Stark shift of pyridine-3-carbaldehyde at 50 kV/cm

Treat pyridine-3-carbaldehyde (SMILES O=Cc1cccnc1), with the dihedral C(also bonded to H and N)–C–C–O near 180°, as a rigid rotor with principal axes a, b and c, ignoring nuclear spin and any torsion or inversion (whose tunnelling can average away a component of a real dipole). Its calculated dipole (B3LYP/def2-SVPD) is 1.72 D along the a axis and 0.52 D along the b axis. With no angular momentum about the field, a state is a function of the field's direction n = (x, y, z) in the frame (a, b, c). In GHz, with its rounded rotational constants, a coupling of 0.5034 per D·kV/cm and L = −i n×∇ on the unit sphere,

H = 5.41 L_x² + 1.58 L_y² + 1.22 L_z² − 43.3x − 13.1y.

Bound its lowest eigenvalue E, and how well 50 kV/cm orients the dipole. All claims are about this model, not about experiment.

Bounds, including derived ones and any figure marked "at least", are rounded outwards (lower ones down, upper ones up), and the field term's minimum is rounded down. Gaps and percentages come from the printed bounds.

The field term alone gives E ≥ −45.2383. To use the kinetic energy, take Barta's bound E ≥ min Hψ/ψ with ψ = exp(k·n). The linear part of this local energy is (2.8k_x − 43.3)x + (6.63k_y − 13.1)y, when k_z = 0, and the rest is −5.41(n×k)_x² − 1.58(n×k)_y² − 1.22(n×k)_z². Cancelling the linear part, with k ≈ (15.5, 1.98, 0), proves E ≥ −399, worse than before. The better choice k = (3.3, 0.74, 0) has

Hψ/ψ ≈ −34.06x − 8.194y − 0.668x² + 5.958xy − 13.286y² − 20.169z².

Add 20.17(x² + y² + z² − 1), which is zero, and complete the squares:

19.5(x + 0.1528y − 0.8732)² + 6.429(y − 0.2326)² + 0.001284z² − 35.389.

Done in exact fractions, this gives E ≥ −35.39.

From above, k = (3.8, 0.86, 0) has |⟨n⟩| = coth 2|k| − 1/(2|k|) = 0.8716669, with |k| = 3.896101, and energy (0.8716669/3.896101)(1.4·3.8² + 3.315·0.86² − 43.3·3.8 − 13.1·0.86). Hence E ≤ −34.261.

For a convergent ladder, keep the spherical harmonics up to J, and within the rest replace the field term by its minimum, about −45.2383. That lowers H and leaves only shell J + 1 coupled; higher shells lie above 1.22(J + 2)(J + 3) − 45.2383. At J = 0 the coupled levels solve E = −43.3²/[3(−42.44 − E)] − 13.1²/[3(−38.61 − E)], the rest of shell 1 lies at −38.25, and the bound is the least of all these.

J | lower | Ritz (upper) | gap/|E| | time
0 | −55 | 0 | 160% | 5 ms
1 | −51 | −24 | 79% | 4 ms
2 | −44 | −31 | 38% | 5 ms
3 | −36.3 | −33.7 | 7.6% | 5 ms
4 | −34.42 | −34.22 | 0.58% | 7 ms
5 | −34.299 | −34.287 | 0.035% | 10 ms
6 | −34.29355 | −34.29305 | 0.0015% | 10 ms
7 | −34.293355 | −34.293339 | 4.7×10⁻⁵% | 10 ms
8 | −34.293350 | −34.293349 | 2.9×10⁻⁶% | 20 ms

So the exponentials miss E by 3.2% from below and 0.094% from above, and the ladder passes them at J = 4 and J = 5. Second-order perturbation theory, −(43.3²/2.8 + 13.1²/6.63)/3 = −232, is too low by at least 190. Harmonic libration about the field, with quanta 10.51 and 13.12, gives half their sum less 45.2383, or −33.42, too high by at least 0.87. Taken alone, the dipole along a gives [−33.010, −33.009] and the dipole along b gives [−5.6551, −5.6550]; their sum is too low by at least 4.3.

E is concave in the field, and its slope against the relative field is −√(43.3² + 13.1²)⟨cos⟩, for the angle between dipole and field. At 49.5 and 50.5 kV/cm it is at least −33.90017 and −34.68683, against at most −34.29334 midway. So (−33.90017 + 34.29334)/0.01 ≤ √(43.3² + 13.1²)⟨cos⟩ ≤ (−34.29334 + 34.68683)/0.01, and for pyridine-3-carbaldehyde ⟨cos⟩ lies in [0.86910, 0.86982]. The last Ritz state has ⟨n⟩ = (0.85, 0.195, 0), uncertified, for a dipole along (0.957, 0.29, 0). The next eigenvalue of this H, 2.8 above E without a field, lies in [−20.60141, −20.60139] by the last row's matrices, which is 13.6919 to 13.6920 above it.

Gaps and ratios use the printed bounds unless stated. Intermediate decimals and uncertified values are each rounded from full precision, but the libration estimate uses the printed ones. The comparisons with E use the table's best bounds, which are tighter than the worked exponentials'.